A vacancy with 12 nuclei, in a field

An electron spin 1/2 has H = 40 Sᶻ + Σ A S·I (model values, MHz) with 3 × ¹⁴N (I = 1, A = 8), 6 × ¹¹B (I = 3/2, A = 3) and 3 × ¹¹B (I = 3/2, A = −6). Bound the lowest energy E at M = Sᶻ + Σ Iᶻ = −12, 0 and 5.

Bounds are rounded outwards (lower ones down, upper ones up), and the pieces' minima and the coefficients in Hψ/ψ are rounded down. Gains and percentages come from the printed bounds.

A star of bonds has no sign problem, so by Perron–Frobenius each group's total spin K is maximal in the lowest state, K = (3, 9, 9/2). Give each a piece A S·K + βSᶻ − μm, with m = Sᶻ + Kᶻ. These sum to H − μM if Σβ = 40 + 2μ, and then E ≥ μM + the sum of their minima. Their lower Breit–Rabi levels are −A/4 − μm − ½√(A²(K+½)² + 2Aβm + β²), or AK/2 ± β/2 − μm in the stretched states m = ±(K+½). With μ = 0, β = (32, 8, 0) gives E ≥ −29.785 − 18.669 − 13.500 = −61.954 at every M.

Barta's bound is E ≥ min Hψ/ψ for any ψ > 0, with the off-diagonal elements made negative. View a group as 2K qubits with n up, and take ψ = Π zⁿ. To the diagonal energy, flip-flops add −Σ|A|z(2K − n)/2 with the electron up, and −Σ|A|n/(2z) with it down.

M = −12. The basis state Sᶻ = −1/2, Kᶻ = (2, −9, −9/2) gives E ≤ −(40 + 8×2 − 3×9 + 6×9/2)/2 = −28. With μ = −2.7 the minima are:
  A = 8, β = 19.6, at m = −3/2: −2 − 4.05 − ½√(28² − 470.4 + 19.6²) ≥ −19.258
  A = 3, β = 31, at m = −15/2: −0.75 − 20.25 − ½√(28.5² − 1395 + 31²) ≥ −30.725
  A = −6, β = −16, at m = −4: 1.5 − 10.8 − ½√(30² − 768 + 16²) ≥ −19.149
So E ≥ −19.258 − 30.725 − 19.149 + 32.4 = −36.732. With z = (1.2, 0.26, 0.29), Hψ/ψ is at least:
  electron up, Σn = 4: −35.65 + 8.8n₁ + 1.89n₂ − 2.13n₃, least at (0, 0, 4): −44.17
  electron down, Σn = 5: −8 − 7.334n₁ − 7.27n₂ − 7.345n₃, least at (0, 0, 5): −44.725
So E ≥ −44.725 by Barta. Diagonalizing 36 states certifies [−34.6254, −34.6253], with ⟨Kᶻ⟩ ≈ (−0.01, −7.71, −3.99).

M = 0. The basis state Sᶻ = −1/2, Kᶻ = (3, 2, −9/2) gives E ≤ −(40 + 8×3 + 3×2 + 6×9/2)/2 = −48.5. With μ = −1.1 the minima are:
  A = 8, β = 9.4, at m = 3/2: −2 + 1.65 − ½√(28² + 225.6 + 9.4²) ≥ −16.918
  A = 3, β = 36.7, at m = 3/2: −0.75 + 1.65 − ½√(28.5² + 330.3 + 36.7²) ≥ −24.048
  A = −6, β = −8.3, at m = −5 (stretched): −13.5 + 4.15 − 5.5 ≥ −14.850
So E ≥ −16.918 − 24.048 − 14.850 = −55.816. With z = (1.6, 1.6, 1), Hψ/ψ is at least:
  electron up, Σn = 16: −100.6 + 10.4n₁ + 3.9n₂, least at (0, 7, 9): −73.3
  electron down, Σn = 17: −8 − 6.5n₁ − 2.438n₂, least at (6, 11, 0): −73.818
So E ≥ −73.818 by Barta. Diagonalizing 140 states certifies [−53.566, −53.565], with ⟨Kᶻ⟩ ≈ (2.29, 2.25, −4.12).

M = 5. The basis state Sᶻ = −1/2, Kᶻ = (3, 7, −9/2) gives E ≤ −(40 + 8×3 + 3×7 + 6×9/2)/2 = −56. With μ = −0.8 the minima are:
  A = 8, β = 18.4, at m = 5/2: −2 + 2 − ½√(28² + 736 + 18.4²) ≥ −21.556
  A = 3, β = 26.5, at m = 13/2: −0.75 + 5.2 − ½√(28.5² + 1033.5 + 26.5²) ≥ −20.789
  A = −6, β = −6.5, at m = −4: 1.5 − 3.2 − ½√(30² − 312 + 6.5²) ≥ −14.253
So E ≥ −21.556 − 20.789 − 14.253 − 4 = −60.598. With z = (1.9, 3.2, 1), Hψ/ψ is at least:
  electron up, Σn = 21: −151 + 11.6n₁ + 6.3n₂, least at (0, 12, 9): −75.4
  electron down, Σn = 22: −8 − 6.106n₁ − 1.969n₂, least at (6, 16, 0): −76.14
So E ≥ −76.14 by Barta. Diagonalizing 124 states certifies [−58.576, −58.575], with ⟨Kᶻ⟩ ≈ (2.79, 7.03, −4.35).

Each bound's distance from the upper end of E's enclosure, relative to that end's gain below the basis state. The last two bounds optimize a log ψ that is quadratic in the n's:
M | gain | pieces | Barta | quadratic, lower | quadratic, upper
−12 | 6.6253 | 32% | 152% | −34.82 (2.9%) | −34.6219 (0.051%)
0 | 5.065 | 44% | 400% | −54.56 (20%) | −53.541 (0.47%)
5 | 2.575 | 79% | 682% | −59.34 (30%) | −58.546 (1.1%)